Driven two-photon Jaynes–Cummings model: lowest level of a sector

A doublet (σz = ±1, σ₊ = σ₋† = |↑⟩⟨↓|) couples to an untruncated oscillator a. In units of a's quantum,
H = a†a + 1.5σz + 0.4(a²σ₊ + a†²σ₋) + 1.5(σ₊ + σ₋).
Enclose the lowest energy E among the states that H connects to |0,↓⟩ (no quanta).

Bounds are rounded outwards (lower ones down, upper ones up). Gaps, misses and percentage errors come from the printed numbers.

a²σ₊ annihilates |0,↓⟩, and σ₊ and a†²σ₋ alternately generate |0,↓⟩, |0,↑⟩, |2,↓⟩, |2,↑⟩, |4,↓⟩, …. In this chain d(n) = ⟨n|H|n⟩ and β(n) = ⟨n−1|H|n⟩², counting sites from 0.
|2j,↓⟩: d(2j) = 2j − 1.5, β(2j) = 0.16(2j)(2j−1).
|2j,↑⟩: d(2j+1) = 2j + 1.5, β(2j+1) = 2.25.
Thus d = −1.5, 1.5, 0.5, 3.5, 2.5, 5.5, 4.5, 7.5, … and β = 0, 2.25, 0.32, 2.25, 1.92, 2.25, 4.8, 2.25, ….

For any weight q > 0, a link can lower the energy by at most qψ(n)² + (β/q)ψ(n−1)², by a completed square. So H ≥ diag R, with R(n) = d(n) − q(n) − β(n+1)/q(n+1) and q(0) = 0. The weights q(2j) = 2j and q(2j+1) = 3 give
R(2j) = 2j − 1.5 − 2j − 0.75 = −2.25,
R(2j+1) = 2j + 1.5 − 3 − 0.16(2j+1) = 1.68j − 1.66.
So R = −2.25, −1.66, −2.25, 0.02, −2.25, … and E ≥ R(0) = −2.25.

Now keep sites 0 to 4 exact. For the tail, q(2j) = 0.8(2j) and q(2j+1) = 5 give
R(2j) = 2j − 1.5 − 0.8(2j) − 0.45 = 0.4j − 1.95,
R(2j+1) = 2j + 1.5 − 5 − 0.2(2j+1) = 1.6j − 3.7.
Beyond site 4, R(n) ≥ R(6) = −0.75 ≥ x = −2.145, so there the pivots of H − x, eliminated inwards by p(n) = d(n) − x − β(n+1)/p(n+1), are at least q(n). From q(5) = 5, rounding down:
p(4): 4.645 − 2.25/5 → 4.195
p(3): 5.645 − 1.92/4.195 → 5.187
p(2): 2.645 − 2.25/5.187 → 2.211
p(1): 3.645 − 0.32/2.211 → 3.5
p(0): 0.645 − 2.25/3.5 → 0.002
All are positive, so E ≥ −2.145. The state ψ = (100, −43, 11, −3, 1) has Σψ² = 11980 and Σdψ² = −15000 + 2773.5 + 60.5 + 31.5 + 2.5 = −12132, and the links subtract 2(4300√2.25 + 473√0.32 + 33√2.25 + 3√1.92) ≥ 13542, so ⟨H⟩ ≤ (−12132 − 13542)/11980 ≤ −2.143.

The coupling lowers the level by S = d(0) − E ≈ 0.643. Each row is a separate certificate, whose pivots keep more digits than the worked ones.
last site kept | lower (pivots) | upper (chain cut there) | gap/S | time
1 | −2.152 | −2.121 | 0.048 | 3 ms
2 | −2.1434 | −2.1395 | 0.0061 | 3 ms
3 | −2.14329 | −2.14281 | 7.5e-4 | 3 ms
4 | −2.143166 | −2.143128 | 5.9e-5 | 3 ms
6 | −2.14315496 | −2.14315473 | 3.6e-7 | 3 ms
7 | −2.143154863 | −2.143154843 | 3.1e-8 | 3 ms

The bound −2.25 misses by 17% of S, of which 87% is ⟨R⟩ − R(0) and 13% the dropped squares. Uncertified, ⟨a†a⟩ ≈ 0.0222 and ⟨σz⟩ ≈ −0.691.

Second-order perturbation theory about site 0 gives −1.5 − 2.25/3 ≈ −2.2500, which is too low by 17% of S. Fourth order adds (2.25/3²)(2.25/3 − 0.32/2) ≈ 0.1475, and the sum, −2.1025, is too high by 6.3% of S.

With the couplings scaled by λ, new round weights, and the miss and S taken from each row's upper bound:
λ | bound from the least R | E | its miss/S
0.25 | −1.55625 | [−1.54632, −1.54631] | 21%
0.5 | −1.68750 | [−1.67912, −1.67911] | 4.7%
1.5 | −3.360 | [−2.777, −2.776] | 46%
2 | −3.750 | [−3.516, −3.515] | 12%